A ground-state bootstrap for a spin-½ chain with XYY, YYX, XZ and ZX terms

Each site n ∈ ℤ has a spin ½, with Pauli matrices Xₙ, Yₙ, Zₙ, and

H = Σₙ [XₙYₙ₊₁Yₙ₊₂ + YₙYₙ₊₁Xₙ₊₂ − XₙZₙ₊₁ − ZₙXₙ₊₁].

Without a trial state, bound ⟨YₙYₙ₊₁⟩ and the energy per site, e, in every translation-invariant ground state.

Bounds are rounded outwards (lower ones down, upper ones up). Widths and percentages come from the printed bounds.

A ground state is stationary and no local operator A can lower its energy, so ⟨[H, A]⟩ = 0 and ⟨A†[H, A]⟩ ≥ 0. Here

[H, Xₙ] = 2i(−Xₙ₋₁Yₙ − YₙXₙ₊₁ − Xₙ₋₂Yₙ₋₁Zₙ − Xₙ₋₁ZₙYₙ₊₁ − Yₙ₋₁ZₙXₙ₊₁ − ZₙYₙ₊₁Xₙ₊₂),
[H, Yₙ] = 2i(Xₙ₋₁Xₙ − Zₙ₋₁Zₙ + XₙXₙ₊₁ − ZₙZₙ₊₁ + Yₙ₋₂Yₙ₋₁Zₙ + ZₙYₙ₊₁Yₙ₊₂),
[H, Zₙ] = 2i(Zₙ₋₁Yₙ + YₙZₙ₊₁ + Xₙ₋₂Yₙ₋₁Xₙ − Yₙ₋₂Yₙ₋₁Yₙ + Xₙ₋₁XₙYₙ₊₁ + Yₙ₋₁XₙXₙ₊₁ + XₙYₙ₊₁Xₙ₊₂ − YₙYₙ₊₁Yₙ₊₂).

A semidefinite program over locally translation-invariant density matrices on four spins gives only ⟨YₙYₙ₊₁⟩ ≥ −1. Each line adds one equation, or the real part of one inequality, rescaled and with its strings translated to the origin. It was picked for its gain and brevity, from up to 12 violated ones tried at that step. Its value at the previous optimum and the program's new bound follow.
- A = 2Y₁ + iZ₁: ⟨8Z₁ − 9X₁Z₂ − 8Y₁Y₂ − 9Z₁X₂ + 7X₁Y₂Y₃ + 7Y₁Y₂X₃⟩ ≤ 0 (was 8.00), and now ⟨YₙYₙ₊₁⟩ ≥ −0.788.
- A = Z₁Y₂: ⟨Z₁ − X₁X₂ − X₁X₃ + Y₁Y₃ − Z₁X₂X₃ − Z₁Y₂Y₃ + Z₁Z₂Z₃ − X₁Y₂X₃Y₄ + Y₁Y₂Y₃Y₄ − Z₁Z₂Y₃Y₄⟩ = 0 (was 1.23), and now ⟨YₙYₙ₊₁⟩ ≥ −0.736.
- A = Y₁: ⟨2X₁X₂ − 2Z₁Z₂ + Y₁Y₂Z₃ + Z₁Y₂Y₃⟩ = 0 (was 0.56), and now ⟨YₙYₙ₊₁⟩ ≥ −0.694.
- A = X₂ + iX₁Y₂: ⟨4X₁Z₂ + 2Z₁X₂ − 2X₁X₃ − 5X₁Y₂Y₃ + 2X₁Z₂X₃ − 3Y₁Y₂X₃ + 2Z₁X₂X₃⟩ ≥ 2 (was 0.93), and now ⟨YₙYₙ₊₁⟩ ≥ −0.677.

Starting afresh from ⟨YₙYₙ₊₁⟩ ≤ 1:
- A = Y₁Z₂: ⟨Z₁ − X₁X₂ − X₁X₃ + Y₁Y₃ − X₁X₂Z₃ − Y₁Y₂Z₃ + Z₁Z₂Z₃ − Y₁X₂Y₃X₄ + Y₁Y₂Y₃Y₄ − Y₁Y₂Z₃Z₄⟩ = 0 (was 2.00), and now ⟨YₙYₙ₊₁⟩ ≤ 0.819.
- A = Y₁ + 2Y₂ − 2iX₁X₂: ⟨22X₁Z₂ − 12Y₁Y₂ + 22Z₁X₂ − 12X₁X₃ − 13X₁Y₂Y₃ − 13Y₁Y₂X₃ − 12Y₁Z₂Y₃⟩ ≥ 12 (was −14.59), and now ⟨YₙYₙ₊₁⟩ ≤ 0.679.
- A = Y₁: ⟨2X₁X₂ − 2Z₁Z₂ + Y₁Y₂Z₃ + Z₁Y₂Y₃⟩ = 0 (was −1.22), and now ⟨YₙYₙ₊₁⟩ ≤ 0.666.
- A = Z₁Y₂: ⟨Z₁ − X₁X₂ − X₁X₃ + Y₁Y₃ − Z₁X₂X₃ − Z₁Y₂Y₃ + Z₁Z₂Z₃ − X₁Y₂X₃Y₄ + Y₁Y₂Y₃Y₄ − Z₁Z₂Y₃Y₄⟩ = 0 (was 0.22), and now ⟨YₙYₙ₊₁⟩ ≤ 0.660.

Starting afresh from e ≤ 2.105:
- A = Z₂ − 2iZ₁Y₂: ⟨5X₁Z₂ + 13Z₁X₂ − 4Z₁Z₃ + 4X₁X₂Z₃ − 19X₁Y₂Y₃ + 4X₁Z₂X₃ − 11Y₁Y₂X₃ − 4Y₁Z₂Y₃ + 4Z₁Y₃Y₄⟩ ≥ 4 (was −32.73), and now e ≤ 0.579.
- A = 2Y₁ + iZ₁Z₂: ⟨5X₁Z₂ − 2Y₁Y₂ + 5Z₁X₂ − 2Z₁Z₃ − 3X₁Y₂Y₃ − 3Y₁Y₂X₃ + 2Y₁Y₂Z₄⟩ ≥ 2 (was −4.22), and now e ≤ 0.172.
- A = X₁Y₂ − 2Y₁Z₂: ⟨15X₁Z₂ + 4Y₁Y₂ + 5Z₁X₂ + 4X₁X₃ + 4Z₁Z₃ − 4X₁X₂Z₃ − 11X₁Y₂Y₃ − 4X₁Z₂X₃ − 17Y₁Y₂X₃ − 4Z₁Y₃Y₄⟩ ≥ 0 (was −12.97), and now e ≤ 0.038.

The state may be averaged over complex conjugation and over the Pauli strings that commute with H, which settles many equations. With the remaining ones that fit the window (for single strings A within it), and the inequalities of all A on k adjacent spins, the bounds are as follows. Widths are those of e, relative to the estimate |e| ≈ 2.03124 from the trial state below.

spins | k | equations | ⟨YₙYₙ₊₁⟩ | e | width / |e| | time
3 | 1 | 1 | −0.793 to 0.929 | −2.687 to 0.001 | 132% | 0.05 s
4 | 2 | 5 | −0.535 to 0.566 | −2.099 to −0.527 | 77% | 0.1 s
5 | 3 | 22 | −0.349 to 0.422 | −2.0559 to −1.092 | 47% | 2 s
6 | 3 | 94 | −0.285 to 0.402 | −2.051 to −1.114 | 46% | 29 s

A matrix-product state of bond dimension 32 has ⟨YₙYₙ₊₁⟩ = 0.3901 and proves e ≤ −2.03124. On five spins:

conditions | ⟨YₙYₙ₊₁⟩
equations only | −0.617 to 0.757
equations, k = 1 | −0.587 to 0.717
equations, k = 2 | −0.477 to 0.488
equations, k = 3 | −0.349 to 0.422
e ≤ −2.03124 only | 0.274 to 0.476
equations, k = 3, e ≤ −2.03124 | 0.317 to 0.419

The interval from commutators, of width 0.771, is 3.8 times wider than the one from the trial energy, of width 0.202. On five spins positivity alone gives e ≥ −2.0579, and commutators raise that to −2.0559, closing about 8% of its gap to −2.03124. Without a trial state, the best bounds are −0.285 ≤ ⟨YₙYₙ₊₁⟩ ≤ 0.402 and −2.051 ≤ e ≤ −1.114. They come from the first table's row for six spins. The programs' certificates are not printed.